Error bounds on the occupation of π₇ in adenine

Adenine, C₅H₅N₅, has the SMILES Nc1ncnc2[nH]cnc12, whose order numbers its heavy atoms. It is held planar, with these (y, z) in Å: N1 (1.88, −1.70), C2 (0.63, −1.17), N3 (−0.43, −2.00), C4 (−1.66, −1.46), N5 (−2.01, −0.17), C6 (−0.93, 0.62), N7 (−0.88, 2.00), C8 (0.46, 2.34), N9 (1.26, 1.31), C10 (0.41, 0.22), H on N1 (1.98, −2.71), H on N1 (2.69, −1.10). The other hydrogens lie on the outer bisectors, with C–H = 1.09 Å and N–H = 1.01 Å. Ĥ is the Coulomb Hamiltonian of 8 of its 12 valence π electrons (62 electrons in all are frozen) in 8 orbitals: π₃² π₄² π₅² π₆² of Hartree–Fock (RHF) in 6-31G, and the 4 virtual π combinations closest to the STO-3G space. Its rounded integrals define a finite-basis problem, not the continuum one. Energies are in mEh, with totals counted from E(RHF) = −464.291 Eh. The Fock levels are π₃ −502 (29% on N5), π₄ −426, π₅ −377 (36% on N3), π₆ −315, π₇ 178 (27% on C2), π₈ 210 (32% on C6), π₉ 275 (32% on C8) and π₁₀ 427 (22% on C10). Percentages are uncertified weights of orbitals on atoms and, below, of vectors in excitations i → a of the RHF determinant (only the largest are listed).

ψ is the lowest of 1764 ¹A′ states (in Cs), and A is the occupation of π₇, the number of electrons in that orbital. Operators are projected on these states. Enclose ⟨A⟩ in ψ from the means E, a and standard deviations σ, Δ of Ĥ, A in trial states φ: Ritz vectors in the Hartree–Fock determinant's Krylov spaces. A sharp floor under the second level may be used. Bounds are rounded outwards. Widths are taken from the printed bounds; other table entries, intermediate steps and diagnostics use unrounded values.

As an exception, ratios quoted in the text come from the printed numbers. Bounds on sin θ are rounded up, and the worst-case cos θ down.

The one-electron matrix of A has the rounded eigenvalues 0 (×7), 1. Filling the unrounded ones from either end with 4 pairs gives A₋ = 0 ≤ A ≤ A₊ = 2. The determinant is an eigenstate of A, with Δ = 0, and its σ² = 232² is 8.7% π₅ π₆ → π₇ π₈, 7.9% π₅² → π₈² and 5.3% π₃ π₆ → π₇ π₉. The second ¹A′ level (51% π₆ → π₈), rounded down, is β = 200. A verified Cholesky factorization of Ĥ − β plus a rank-one term proves that only ψ lies below it (this step needs the whole matrix, and is not timed below).

Write ψ = φ cos θ + χ sin θ, with χ ⊥ φ. Any admixture of levels above β adds to the spread of φ's energy, so (Temple, Eckart) tan θ ≤ σ/(β − E), which for Krylov 2 is 88.47/(200 + 54.2): at worst, sin θ = 0.3287 and cos θ = 0.9444. If B ⪰ 0 has mean b in φ, Cauchy–Schwarz gives ⟨B⟩ ≥ ⟨ψ|B|φ⟩²/b ≥ (b cos θ − Δ sin θ)²/b for a positive bracket (Weinhold). Here a = 0.029 and Δ = 0.2017. For B = A the bracket is 0.029×0.9444 − 0.2017×0.3287 = −0.039, which adds nothing to A₋. For B = 2 − A the bracket is 1.971×0.9444 − 0.2017×0.3287 = 1.795, so ⟨A⟩ ≤ 2 − 1.795²/1.971 ≈ 0.37.

The same steps for each trial state, with the milliseconds taken to find it, give:
φ | dimension | ms | E | σ | a | Δ | sin θ ≤ | lower | upper
RHF | 1 | <0.1 | 0.0 | 232 | 0.000 | 0 | 0.759 | A₋ | 1.15
Krylov 2 | 2 | 4 | −54.2 | 88.5 | 0.029 | 0.202 | 0.329 | A₋ | 0.37
Krylov 4 | 4 | 8 | −61.0 | 23.2 | 0.048 | 0.261 | 0.0886 | 0.013 | 0.110
Krylov 6 | 6 | 10 | −61.4 | 7.27 | 0.053 | 0.273 | 0.0279 | 0.038 | 0.070
Krylov 8 | 8 | 14 | −61.5 | 2.43 | 0.054 | 0.275 | 0.00928 | 0.048 | 0.059
Krylov 12 | 12 | 19 | −61.5 | 0.276 | 0.0536 | 0.276 | 0.00106 | 0.0530 | 0.0543
Krylov 16 | 16 | 25 | −61.5 | 0.0282 | 0.05363 | 0.276 | 0.000108 | 0.05356 | 0.05369

The width at Krylov 16 is 0.24% of 0.0536, the distance from RHF's 0 to the uncertified true 0.0536.

Diagonalization (uncertified) gives E₀ = −61.48 and ⟨A⟩ = 0.053630, and locates the slack. For some of the trial states, the table compares the bound on sin θ that an exact E₀ would allow with the true value, and then shows what the error χ is made of and how much it changes ⟨A⟩:
φ | E − E₀ | Eckart's √((E − E₀)/(β − E₀)) | true sin θ | χ | unsigned cosine of χ and (A − a)φ | linear term, sin 2θ ⟨χ, Aφ⟩ | ⟨A⟩ − a
Krylov 2 | 7.3 | 0.17 | 0.099 | 60% doubles | 0.40 | 0.016 | 0.025
Krylov 4 | 0.50 | 0.044 | 0.029 | 47% singles | 0.29 | 0.0045 | 0.0052
Krylov 6 | 0.052 | 0.015 | 0.0099 | 70% singles | 0.13 | 0.00071 | 0.00076
Krylov 8 | 0.0058 | 0.0048 | 0.0034 | 71% singles | 0.020 | 3.8×10⁻⁵ | 4.5×10⁻⁵
Krylov 12 | 7.5×10⁻⁵ | 0.00054 | 0.00038 | 65% singles | 0.051 | −1.1×10⁻⁵ | −1.1×10⁻⁵

At Krylov 4, the bound on sin θ is 3.1 times the truth: it allows for an error only 261 above E₀, while the root-mean-square excitation is 788.

With Krylov 16's sin θ ≤ 0.000108, other observables are bounded too:
observable | range | RHF | a | Δ | lower | upper
electric field gradient at N9, Σq(3x² − r²)/r⁵ over all other charges q, about that nucleus (in a.u.) | [−2.47, 2.35] | 0.4486 | 0.44424 | 1.44 | 0.44393 | 0.44456
number of promoted electrons, the total occupation of the orbitals that RHF leaves empty | [0, 8] | 0 | 0.15026 | 0.541 | 0.15014 | 0.15039